The order of levels in a three-term power-law potential in three dimensions

(a) A particle in three dimensions has H = −∇² + V with V = r⁴/2 + 4r − 2/r (ħ²/2m = 1). Let E(n, ℓ) be the level with n radial nodes and angular momentum ℓ ≥ 0. Place E(1, 0) among the nodeless levels E(0, ℓ).
(b) As in (a), with V = r⁴ + 4r − 2/r.

Bounds are rounded outwards (lower ones down, upper ones up). Percentages come from the rounded numbers as printed.

(a) Sector ℓ = 0. Here ∇²ψ = ψ″ + 2ψ′/r, with weight r². Let ξ = P exp(−∫W dr) have one node. States that vanish at ξ's node form a subspace of codimension one, on which Barta's argument works on each side, so E(1, 0) ≥ inf U with U = Hξ/ξ = V + div W − W² + (2WP′ − ∇²P)/P and div W = W′ + 2W/r. W is chosen to cancel the pole, and primes mean d/dr. Take P = r − 3/4 and W = 16r/9. Then
  2WP′ − ∇²P = 32r/9 − 2/r = (32/9 + 8/(3r))(r − 3/4)
  V + div W − W² = r⁴/2 − 256r²/81 + 4r + 16/3 − 2/r
  U = r⁴/2 − 256r²/81 + 4r + 80/9 + 2/(3r)
  r(U − 53/5) = r⁵/2 − 256r³/81 + 4r² − 77r/45 + 2/3 = (r − 4/3)²[(100/513)(r − 19/15)² + r³/2 + 584r²/513] + r/1215 + 242/2187 ≥ 0
so E(1, 0) ≥ 53/5 = 10.6.

Take φ = r e^(−3r) and the orthogonal χ = (r − 5/6)φ. Matrix elements are taken as (g, Hh) = ∫(g′h′ + Vgh). Averaging over the normalized φ², ⟨rⁿ⁺¹⟩/⟨rⁿ⟩ = (n + 5)/6, so ⟨1/r²⟩ = 3, ⟨1/r⟩ = 3/2, ⟨r⟩ = 5/6, ⟨r²⟩ = 5/6, ⟨r³⟩ = 35/36, ⟨r⁴⟩ = 35/27, ⟨r⁵⟩ = 35/18 and ⟨r⁶⟩ = 175/54. Then
  (φ, Hφ) = ⟨r⁴/2 + 4r + 9 − 8/r + 1/r²⟩ = 35/54 + 10/3 + 9 − 12 + 3 = 215/54
  (φ, Hχ) = ⟨r⁵/2 − 5r⁴/12 + 4r² + 17r/3 − 37/2 + 26/(3r) − 5/(6r²)⟩ = 35/36 − 175/324 + 10/3 + 85/18 − 37/2 + 13 − 5/2 = 79/162
  (χ, Hχ) = ⟨r⁶/2 − 5r⁵/6 + 25r⁴/72 + 4r³ + 7r²/3 − 236r/9 + 343/12 − 80/(9r) + 25/(36r²)⟩ = 175/108 − 175/108 + 875/1944 + 35/9 + 35/18 − 590/27 + 343/12 − 40/3 + 25/12 = 3431/1944
  ‖χ‖² = ⟨r² − 5r/3 + 25/36⟩ = 5/6 − 25/18 + 25/36 = 5/36
The Ritz values solve (E − 215/54)(E − 3431/270) = 6241/3645, so E(0, 0) ≤ 751/90 − √((589/135)² + 6241/3645) < 3.79 and E(1, 0) ≤ 751/90 + √((589/135)² + 6241/3645) < 12.90.

Sector ℓ = 1, where ψ = rf(r) times a harmonic and the weight is r⁴. The state f = e^(−a²r²/2) has ⟨rⁿ⁺²⟩/⟨rⁿ⟩ = (n + 5)/(2a²) and ⟨r⟩ = 8/(3√π·a), and kinetic energy 5a²/2. So ⟨H⟩ = 5a²/2 + 35/(8a⁴) + 32/(3√π·a) − 8a/(3√π), which has a minimum near a = 1.44, and a = 3/2 gives E(0, 1) ≤ 45/8 + 70/81 + 64/(9√π) − 4/√π < 8.25.

Sector ℓ = 3, where ψ = r³f(r) times a harmonic and the weight is r⁸. Here H ≥ inf U with U = V + div W − W² and div W = W′ + 8W/r. For W = 3,
  div W = 24/r and W² = 9
  U = r⁴/2 + 4r − 9 + 22/r
  r(U − 113/8) = r⁵/2 + 4r² − 185r/8 + 22 = (r − 3/2)²(r³/2 + 3r²/2 + 27r/8 + 345/64) + (343/64)(r − 19/14)² ≥ 0
so E(0, 3) ≥ 113/8 > 14.12.

So E(0, 1) < E(1, 0) < E(0, 3), with 10.60 ≤ E(1, 0) ≤ 12.90, a width of 28% of its numerical height above E(0, 0). These bounds don't place E(0, 2). Numerically (uncertified), E(1, 0) ≈ 11.335, E(0, 0) ≈ 3.200, E(0, 1) ≈ 8.203, E(0, 2) ≈ 12.364 and E(0, 3) ≈ 16.443.

(b) Sector ℓ = 0. Here ∇²ψ = ψ″ + 2ψ′/r, with weight r². The isotonic potential V₀ = 25r²/4 − 21/(100r²) has levels eₙ = (5/2)(4n + 12/5). Since
  r²(V − V₀ + 43/10) = r⁶ − 25r⁴/4 + 4r³ + 43r²/10 − 2r + 21/100 = (r − 1/5)²[r(r − 3/2)²(r + 17/5) + (91/50)(r − 437/260)² + 4297/260000] + 6r/3125 + 23/6250 ≥ 0
min–max gives E(1, 0) ≥ 16 − 43/10 = 117/10.

Take φ = r e^(−7r/2) and the orthogonal χ = (r − 5/7)φ. Averaging over the normalized φ², ⟨rⁿ⁺¹⟩/⟨rⁿ⟩ = (n + 5)/7, so ⟨1/r²⟩ = 49/12, ⟨1/r⟩ = 7/4, ⟨r⟩ = 5/7, ⟨r²⟩ = 30/49, ⟨r³⟩ = 30/49, ⟨r⁴⟩ = 240/343, ⟨r⁵⟩ = 2160/2401 and ⟨r⁶⟩ = 21600/16807. Then
  (φ, Hφ) = ⟨r⁴ + 4r + 49/4 − 9/r + 1/r²⟩ = 240/343 + 20/7 + 49/4 − 63/4 + 49/12 = 17041/4116
  (φ, Hχ) = ⟨r⁵ − 5r⁴/7 + 4r² + 263r/28 − 85/4 + 59/(7r) − 5/(7r²)⟩ = 2160/2401 − 1200/2401 + 120/49 + 1315/196 − 85/4 + 59/4 − 35/12 = 1018/7203
  (χ, Hχ) = ⟨r⁶ − 10r⁵/7 + 25r⁴/49 + 4r³ + 183r²/28 − 3083r/98 + 787/28 − 365/(49r) + 25/(49r²)⟩ = 21600/16807 − 21600/16807 + 6000/16807 + 120/49 + 2745/686 − 15415/686 + 787/28 − 365/28 + 25/12 = 300781/201684
  ‖χ‖² = ⟨r² − 10r/7 + 25/49⟩ = 30/49 − 50/49 + 25/49 = 5/49
The Ritz values solve (E − 17041/4116)(E − 300781/20580) = 1036324/5294205, so E(0, 0) ≤ 64331/6860 − √((26947/5145)² + 1036324/5294205) < 4.13 and E(1, 0) ≤ 64331/6860 + √((26947/5145)² + 1036324/5294205) < 14.64.

Sector ℓ = 1, where ψ = rf(r) times a harmonic and the weight is r⁴. The state f = e^(−a²r²/2) has ⟨rⁿ⁺²⟩/⟨rⁿ⟩ = (n + 5)/(2a²) and ⟨r⟩ = 8/(3√π·a), and kinetic energy 5a²/2. So ⟨H⟩ = 5a²/2 + 35/(4a⁴) + 32/(3√π·a) − 8a/(3√π), which has a minimum near a = 1.56, and a = 3/2 gives E(0, 1) ≤ 45/8 + 140/81 + 64/(9√π) − 4/√π < 9.11.

Sector ℓ = 3, where ψ = r³f(r) times a harmonic and the weight is r⁸. Here H ≥ inf U with U = V + div W − W² and div W = W′ + 8W/r. For W = 3,
  div W = 24/r and W² = 9
  U = r⁴ + 4r − 9 + 22/r
  r(U − 79/5) = r⁵ + 4r² − 124r/5 + 22 = r(r − 4/3)²(r² + 8r/3 + 16/3) + (364/27)(r − 89/70)² + 977/4725 ≥ 0
so E(0, 3) ≥ 79/5 = 15.8.

So E(0, 1) < E(1, 0) < E(0, 3), with 11.70 ≤ E(1, 0) ≤ 14.64, a width of 31% of its numerical height above E(0, 0). These bounds don't place E(0, 2). Numerically (uncertified), E(1, 0) ≈ 12.955, E(0, 0) ≈ 3.483, E(0, 1) ≈ 9.063, E(0, 2) ≈ 13.916 and E(0, 3) ≈ 18.774.